A ground-state bootstrap for a spin-½ chain with XIZ, ZIX, XYY and YYX terms

Each site n ∈ ℤ has a spin ½, with Pauli matrices Xₙ, Yₙ, Zₙ, and

H = Σₙ [−XₙZₙ₊₂ − ZₙXₙ₊₂ + 0.5 (XₙYₙ₊₁Yₙ₊₂ + YₙYₙ₊₁Xₙ₊₂)].

Without a trial state, bound ⟨ZₙZₙ₊₂⟩ and the energy per site, e, in every translation-invariant ground state.

Bounds are rounded outwards (lower ones down, upper ones up). Widths and percentages come from the printed bounds.

A ground state is stationary and no local operator A can lower its energy, so ⟨[H, A]⟩ = 0 and ⟨A†[H, A]⟩ ≥ 0. Here

[H, Xₙ] = 2i(−Xₙ₋₂Yₙ − YₙXₙ₊₂ − 0.5Xₙ₋₂Yₙ₋₁Zₙ − 0.5Xₙ₋₁ZₙYₙ₊₁ − 0.5Yₙ₋₁ZₙXₙ₊₁ − 0.5ZₙYₙ₊₁Xₙ₊₂),
[H, Yₙ] = 2i(Xₙ₋₂Xₙ − Zₙ₋₂Zₙ + XₙXₙ₊₂ − ZₙZₙ₊₂ + 0.5Yₙ₋₂Yₙ₋₁Zₙ + 0.5ZₙYₙ₊₁Yₙ₊₂),
[H, Zₙ] = 2i(Zₙ₋₂Yₙ + YₙZₙ₊₂ + 0.5Xₙ₋₂Yₙ₋₁Xₙ − 0.5Yₙ₋₂Yₙ₋₁Yₙ + 0.5Xₙ₋₁XₙYₙ₊₁ + 0.5Yₙ₋₁XₙXₙ₊₁ + 0.5XₙYₙ₊₁Xₙ₊₂ − 0.5YₙYₙ₊₁Yₙ₊₂).

A semidefinite program over locally translation-invariant density matrices on four spins gives only ⟨ZₙZₙ₊₂⟩ ≥ −1. Each line adds one equation, or the real part of one inequality, rescaled and with its strings translated to the origin. It was picked for its gain and brevity, from up to 12 violated ones tried at that step. Its value at the previous optimum and the program's new bound follow. Any last steps that gained almost nothing are left out.
- A = 2X₂ − Z₂ + iY₁X₂: ⟨2X₁ − 8X₁Z₃ − 8Z₁X₃ − 8Z₁Z₃ + 6X₁Y₂Y₃ + 7Y₁Y₂X₃ + 2Y₁Y₂Z₃ + Y₁Y₃X₄⟩ ≤ 0 (was 8.00), and now ⟨ZₙZₙ₊₂⟩ ≥ −0.898.
- A = Y₁: ⟨4X₁X₃ − 4Z₁Z₃ + Y₁Y₂Z₃ + Z₁Y₂Y₃⟩ = 0 (was 7.22), and now ⟨ZₙZₙ₊₂⟩ ≥ −0.692.
- A = X₁ − Z₁: ⟨4X₁X₃ + 4X₁Z₃ + 4Z₁X₃ + 4Z₁Z₃ − 5X₁Y₂Y₃ − 5Y₁Y₂X₃ − Y₁Y₂Z₃ − Z₁Y₂Y₃⟩ ≥ 0 (was −3.02), and now ⟨ZₙZₙ₊₂⟩ ≥ −0.509.

Starting afresh from ⟨ZₙZₙ₊₂⟩ ≤ 1:
- A = 2X₂ + Z₂ − iY₁X₂: ⟨2X₁ − 8X₁Z₃ − 8Z₁X₃ + 8Z₁Z₃ + 6X₁Y₂Y₃ + 7Y₁Y₂X₃ − 2Y₁Y₂Z₃ + Y₁Y₃X₄⟩ ≤ 0 (was 8.00), and now ⟨ZₙZₙ₊₂⟩ ≤ 0.934.
- A = Y₁: ⟨4X₁X₃ − 4Z₁Z₃ + Y₁Y₂Z₃ + Z₁Y₂Y₃⟩ = 0 (was −7.16), and now ⟨ZₙZₙ₊₂⟩ ≤ 0.799.
- A = X₁X₂ + 2Z₁X₂ + Z₁Z₂: ⟨8X₁X₃ − 12X₁Z₃ − 12Z₁X₃ + 8Z₁Z₃ + 4X₁Y₂Y₃ + 8Y₁Y₂X₃ − X₁Y₂Y₄ − Y₁Y₃X₄⟩ ≤ 0 (was 5.04), and now ⟨ZₙZₙ₊₂⟩ ≤ 0.700.
- A = Y₁Z₂: ⟨X₁X₂ + X₁X₃ − Y₁Y₃ + 2X₁Z₂X₃ + 2Z₁Y₂Y₃ − 2Z₁Z₂Z₃ + 2Y₁Y₂Z₄ + 2X₁X₃Z₄ − 2Z₁Z₃Z₄ + Y₁X₂Y₃X₄ − Y₁Y₂Y₃Y₄ + Y₁Y₂Z₃Z₄⟩ = 0 (was 0.59), and now ⟨ZₙZₙ₊₂⟩ ≤ 0.689.

Starting afresh from e ≤ 2.083:
- A = Y₁Y₂: ⟨4X₁Z₃ + 4Z₁X₃ − X₁Y₂Y₃ − Y₁Y₂X₃⟩ ≥ 0 (was −8.00), and now e ≤ 0.344.
- A = Z₁: ⟨2X₁Z₃ + 2Z₁X₃ − 3X₁Y₂Y₃ − 3Y₁Y₂X₃⟩ ≥ 0 (was −3.44), and now e ≤ 0.001.

The state may be averaged over complex conjugation and over the Pauli strings that commute with H, which settles many equations. With the remaining ones that fit the window (for single strings A within it), and the inequalities of all A on k adjacent spins, the bounds are as follows. Widths are those of e, relative to the estimate |e| ≈ 1.34275 from the trial state below.

spins | k | equations | ⟨ZₙZₙ₊₂⟩ | e | width / |e| | time
3 | 1 | 1 | −0.517 to 0.953 | −2.237 to 0.001 | 167% | 0.04 s
4 | 2 | 5 | −0.495 to 0.585 | −2.083 to 0.001 | 155% | 0.07 s
5 | 3 | 22 | −0.338 to 0.457 | −1.4870 to −0.537 | 71% | 1 s
6 | 3 | 92 | −0.328 to 0.431 | −1.474 to −0.546 | 69% | 22 s

A matrix-product state of bond dimension 32 has ⟨ZₙZₙ₊₂⟩ = 0.1073 and proves e ≤ −1.34275. On five spins:

conditions | ⟨ZₙZₙ₊₂⟩
equations only | −0.706 to 0.708
equations, k = 1 | −0.504 to 0.603
equations, k = 2 | −0.492 to 0.538
equations, k = 3 | −0.338 to 0.457
e ≤ −1.34275 only | −0.387 to 0.464
equations, k = 3, e ≤ −1.34275 | −0.259 to 0.337

On five spins positivity alone gives e ≥ −1.4874, and commutators raise that to −1.4870, closing about 0.3% of its gap to −1.34275. Without a trial state, the best bounds are −0.328 ≤ ⟨ZₙZₙ₊₂⟩ ≤ 0.431 and −1.474 ≤ e ≤ −0.546. They come from the first table's row for six spins. The programs' certificates are not printed.